Barta's bound for the XXZ model on a 16-site fragment of the honeycomb lattice

For 16 spins 1/2, H = Σ (SᵢˣSⱼˣ + SᵢʸSⱼʸ + 2 SᵢᶻSⱼᶻ) over 15 bonds: 1–4, 2–3, 3–5, 4–6, 5–6, 5–8, 7–8, 7–10, 9–10, 9–12, 11–12, 11–13, 12–14, 13–16, 14–15. Bound the lowest energy E with total Sᶻ = 0, and the step from E to the lowest energy with Sᶻ = 1.

Bounds are rounded outwards (lower ones down, upper ones up) unless marked “about”, and the stars' minima are rounded down. Errors and the step's range come from the printed bounds.

Rotating the sublattice {1,3,6,8,10,12,13,15} by π about z (Marshall) makes every exchange element −1/2, so E ≥ min Hψ/ψ for any ψ > 0 on the 12,870 configurations with 8 spins down. If a counts antiparallel bonds, ψ = 1 has Hψ/ψ = 7.5 − 1.5a. As a is at most 15 and averages 15×2×8×8/(16×15) = 8, −15 ≤ E ≤ −4.500.

Take ψ = tᵃ with t = 1.61. Exchanging an antiparallel bond's spins adds −½t^(the change in a) to the diagonal energy. The worst configuration at each a:
a | configurations | down spins of the worst | Hψ/ψ
15 | 2 | {1,3,6,8,10,12,13,15} | −7.5 − ½(4t⁻¹ + 5t⁻² + 6t⁻³) ≥ −10.426
14 | 14 | {1,3,6,8,10,12,13,14} | −6.5 − ½(t + 5t⁻¹ + 5t⁻² + 3t⁻³) ≥ −10.182
13 | 82 | {2,4,5,7,9,11,13,15} | −5.5 − ½(3t + 3t⁻¹ + 4t⁻² + 3t⁻³) ≥ −9.978
12 | 314 | {1,3,6,8,10,11,13,15} | −4.5 − ½(t³ + 2t + 1 + 2t⁻¹ + 3t⁻² + 3t⁻³) ≥ −10.256
11 | 814 | {2,4,5,7,10,11,13,15} | −3.5 − ½(t³ + t² + 2t + 1 + 2t⁻¹ + t⁻² + 3t⁻³) ≥ −10.167
10 | 1568 | {1,3,6,7,10,11,13,15} | −2.5 − ½(t³ + 2t² + 2t + 4t⁻¹ + t⁻²) ≥ −10.224
9 | 2302 | {1,3,5,6,9,10,13,15} | −1.5 − ½(2t³ + t² + 2t + 2 + 2t⁻¹) ≥ −10.201
8 | 2646 | {2,4,6,7,10,11,13,15} | −0.5 − ½(2t³ + 2t² + 4t) ≥ −10.486
7 | 2342 | {1,2,4,7,8,11,12,14} | 0.5 − ½(2t³ + 3t² + 2t) ≥ −9.172
6 | 1554 | {1,2,3,5,8,9,11,12} | 1.5 − ½(2t³ + 3t² + t) ≥ −7.367
5 | 854 | {1,4,5,6,8,9,11,12} | 2.5 − ½(2t³ + 3t²) ≥ −5.562
4 | 278 | {1,4,6,7,9,10,11,12} | 3.5 − ½(2t³ + 2t²) ≥ −3.266
3 | 82 | {1…6,9,10} | 4.5 − ½(2t³ + t²) ≥ −0.970
2 | 16 | {1,4…10} | 5.5 − ½(2t³) ≥ 1.326
1 | 2 | {1…8} | 6.5 − ½(t²) ≥ 5.203
So E ≥ −10.486. Raising t worsens the row a = 8, and lowering it a = 15. Numerically, those values of a hold 0.17% and 25% of the true state's weight.

For comparison, a star of d bonds with Sᶻ = m has its lowest level at −Δ/4 − ½√((d+1)²/4 + (Δ² − 1)m²) if |m| ≤ (d − 1)/2, where Δ = 2 is the zz coupling. Its polarized states, at Δd/4, lie higher. H is the sum of the stars of 1, 2 and 3 bonds around {1,3,6,8,10,12,13,15}, with the minima −0.5 − 2/4, −0.5 − ½√(1.5² + 3×0.5²) and −0.5 − ½√(2² + 3×1²), so E ≥ −2×1 − 5×1.367 − 1.823 = −10.658.

The eigenvector certifies −9.46829 ≤ E ≤ −9.46828. Barta's and Rayleigh's bounds, each optimized, with parameters counted after symmetry and errors relative to that upper end:
  tᵃ (1 parameter): −10.438 (10%) and −8.901 (6.0%)
  a factor per bond (8 parameters, 0.1 s): −10.206 (7.8%) and −9.178 (3.1%)
  + pairs at distance 2 (16 parameters, 0.2 s): −9.974 (5.3%) and −9.228 (2.5%)
  + all pairs (56 parameters, 2 s): −9.617 (1.6%) and −9.4609 (0.078%)
Rayleigh's best t is about 2.430, and at its unrounded value Barta's bound is about −25.6.

With 7 spins down, such functions give [−9.134, −8.9494]. So by them alone the step lies between −9.134 + 9.4609 = 0.3269 and −8.9494 + 9.617 = 0.6676. That sector's eigenvector certifies [−8.95803, −8.95802], and the two eigenvectors narrow the difference to [0.51025, 0.51027].